Bounds on the width of the lowest band of a planar rotor in the potential −3 cos φ + 5 cos 2φ + 20 cos 3φ + 12 cos 6φ

A planar rotor has H = (n − g)² + V in units of its rotational constant, with V = −3 cos φ + 5 cos 2φ + 20 cos 3φ + 12 cos 6φ and n = −i d/dφ on functions of period 2π. A flux of g quanta threads its ring. Bound the width of the lowest band, Δ, which is the ground energy at g = ½ minus that at g = 0.

Bounds, including derived ones, are rounded outwards (lower ones down, upper ones up). The relative width of Δ's interval comes from the printed numbers.

Gauging g away makes ψ periodic at g = 0 and antiperiodic at g = ½. Let E₀ be the lowest periodic level, and E₊ and E₋ the lowest even and odd antiperiodic ones, so that Δ = min(E₊, E₋) − E₀. In z = cos φ, V = 384z⁶ − 576z⁴ + 80z³ + 226z² − 63z − 17. Each of these states has the sign of a known function G, so μₜ = ∫zᵗ Gψ dφ are moments of a positive measure (Handy and Bessis). Write (H − E)Gh = GR, with primes for d/dz. Then ∫GRψ = 0 for h = zᵗ is their recursion, and their Hankel minors are nonnegative.
For E₀, with G = 1 and μ₀ = 1:
  R = (z² − 1)h″ + zh′ + (384z⁶ − 576z⁴ + 80z³ + 226z² − 63z − 17 − E)h
  384μₜ₊₆ − 576μₜ₊₄ + 80μₜ₊₃ + 226μₜ₊₂ − 63μₜ₊₁ + [(t² − 17) − E]μₜ − t(t − 1)μₜ₋₂ = 0
  μ₆ = (17 + E + 63μ₁ − 226μ₂ − 80μ₃ + 576μ₄)/384
  μ₇ = (16μ₁ + Eμ₁ + 63μ₂ − 226μ₃ − 80μ₄ + 576μ₅)/384
  μ₈ = (55 + 3E + 189μ₁ − 652μ₂ + 2Eμ₂ − 114μ₃ + 1276μ₄ − 160μ₅)/768
  μ₄μ₆ − μ₅² = (17μ₄ + Eμ₄ + 63μ₁μ₄ − 226μ₂μ₄ − 80μ₃μ₄ + 576μ₄² − 384μ₅²)/384 ≥ 0
For E₊, with G = cos(φ/2) and μ₀ = 1:
  R = (z² − 1)h″ + (2z − 1)h′ + (384z⁶ − 576z⁴ + 80z³ + 226z² − 63z − 16.75 − E)h
  384μₜ₊₆ − 576μₜ₊₄ + 80μₜ₊₃ + 226μₜ₊₂ − 63μₜ₊₁ + [0.25(4t² + 4t − 67) − E]μₜ − tμₜ₋₁ − t(t − 1)μₜ₋₂ = 0
  μ₆ = (67 + 4E + 252μ₁ − 904μ₂ − 320μ₃ + 2304μ₄)/1536
  μ₇ = (4 + 59μ₁ + 4Eμ₁ + 252μ₂ − 904μ₃ − 320μ₄ + 2304μ₅)/1536
  μ₈ = (217 + 12E + 772μ₁ − 2626μ₂ + 8Eμ₂ − 456μ₃ + 5104μ₄ − 640μ₅)/3072
  μ₄μ₆ − μ₅² = (67μ₄ + 4Eμ₄ + 252μ₁μ₄ − 904μ₂μ₄ − 320μ₃μ₄ + 2304μ₄² − 1536μ₅²)/1536 ≥ 0
For E₋, with G = sin(φ/2) and μ₀ = 1:
  R = (z² − 1)h″ + (2z + 1)h′ + (384z⁶ − 576z⁴ + 80z³ + 226z² − 63z − 16.75 − E)h
  384μₜ₊₆ − 576μₜ₊₄ + 80μₜ₊₃ + 226μₜ₊₂ − 63μₜ₊₁ + [0.25(4t² + 4t − 67) − E]μₜ + tμₜ₋₁ − t(t − 1)μₜ₋₂ = 0
  μ₆ = (67 + 4E + 252μ₁ − 904μ₂ − 320μ₃ + 2304μ₄)/1536
  μ₇ = (−4 + 59μ₁ + 4Eμ₁ + 252μ₂ − 904μ₃ − 320μ₄ + 2304μ₅)/1536
  μ₈ = (217 + 12E + 740μ₁ − 2626μ₂ + 8Eμ₂ − 456μ₃ + 5104μ₄ − 640μ₅)/3072
  μ₄μ₆ − μ₅² = (67μ₄ + 4Eμ₄ + 252μ₁μ₄ − 904μ₂μ₄ − 320μ₃μ₄ + 2304μ₄² − 1536μ₅²)/1536 ≥ 0

An h with R > 0 contradicts this, and so excludes E. For G = 1 and E = −11,
  h = −z⁸ + z⁷ + 1.5z⁶ − 1.7z⁵ − 0.3z⁴ + 0.6z³ + 0.1z² − 0.164z − 0.036
  h′ = −8z⁷ + 7z⁶ + 9z⁵ − 8.5z⁴ − 1.2z³ + 1.8z² + 0.2z − 0.164
  h″ = −56z⁶ + 42z⁵ + 45z⁴ − 34z³ − 3.6z² + 3.6z + 0.2
  R = −384z¹⁴ + 384z¹³ + 1152z¹² − 1308.8z¹¹ − 1125.2z¹⁰ + 1618.6z⁹ + 293.2z⁸ − 868.276z⁷ + 116.876z⁶ + 182.664z⁵ − 55.584z⁴ − 10.444z³ + 5.596z² − 0.512z + 0.016
R is positive for −1 < z < 1, with minimum 0.0026 at z ≈ 0.0582. Here h changes sign at z ≈ −0.229. Kept only where h < 0, so that hR < 0, the test function is a trial state of energy below E, so E₀ < −11.
For G = cos(φ/2) and E = −13,
  h = z⁸ − z⁷ − 1.3z⁶ + 1.1z⁵ + 0.83z⁴ − 0.59z³ − 0.25z² + 0.141z + 0.0732
  h′ = 8z⁷ − 7z⁶ − 7.8z⁵ + 5.5z⁴ + 3.32z³ − 1.77z² − 0.5z + 0.141
  h″ = 56z⁶ − 42z⁵ − 39z⁴ + 22z³ + 9.96z² − 3.54z − 0.5
  R = 384z¹⁴ − 384z¹³ − 1075.2z¹² + 1078.4z¹¹ + 1213.52z¹⁰ − 1253.16z⁹ − 648.63z⁸ + 730.634z⁷ + 144.4638z⁶ − 208.171z⁵ − 3.2257z⁴ + 23.2845z³ − 1.0923z² − 0.81835z + 0.0845
R is positive for −1 < z < 1, with minimum 9.4×10⁻⁴ at z ≈ 0.154. As h > 0 too, the local energy E + R/h exceeds E, and E₊ > −13 (Barta).
The table has the best bounds found as more moments are used, each with an exactly checked h. Diagonalization guides the search for E.

moments up to | E₀ | E₊ | E₋ | Δ | seconds
z⁶ | [−21.5, 34.3] | [−21.2, 34.6] | [−21.2, 34.3] | ≤ 55.8 | 0.2
z⁸ | [−19.6, 31.4] | [−19.2, 29.9] | [−19.9, 30.9] | ≤ 49.5 | 0.1
z¹⁰ | [−17.4, 0.2] | [−17.7, −7.1] | [−16.5, 1.0] | ≤ 10.3 | 0.2
z¹² | [−15.1, −6.6] | [−15.1, −8.3] | [−14.5, −6.4] | ≤ 6.8 | 0.2
z¹⁶ | [−12.71, −12.08] | [−12.70, −12.13] | [−12.72, −12.07] | ≤ 0.58 | 0.3
z²⁰ | [−12.49, −12.35] | [−12.441, −12.392] | [−12.47, −12.31] | ≤ 0.098 | 0.4
z²⁴ | [−12.4202, −12.4112] | [−12.4197, −12.4117] | [−12.4040, −12.3949] | ≤ 0.0085 | 0.7
z²⁸ | [−12.41609, −12.41533] | [−12.41582, −12.41558] | [−12.39958, −12.39930] | ≤ 0.00051 | 0.9
z³² | [−12.415735, −12.415687] | [−12.415699, −12.415682] | [−12.399463, −12.399422] | ≤ 0.000053 | 1
z⁴⁰ | [−12.415710861, −12.415710787] | [−12.415690185, −12.415690153] | [−12.399443727, −12.399443709] | [0.000020602, 0.000020708] | 3

The last interval for Δ has a width of 0.0051 times its midpoint. At g = ½ the ground state is even about φ = 0 in this gauge, and the first excitation energy lies in [0.016246426, 0.016246476].

The same method gives Δ as the moment of inertia is scaled, with V and the unit of energy kept. The factors 2 and 3 were not tried, as diagonalization gives too small a Δ there.

factor | Δ
0.5 | [0.002180523, 0.002180530]
1 | [0.000020602, 0.000020708]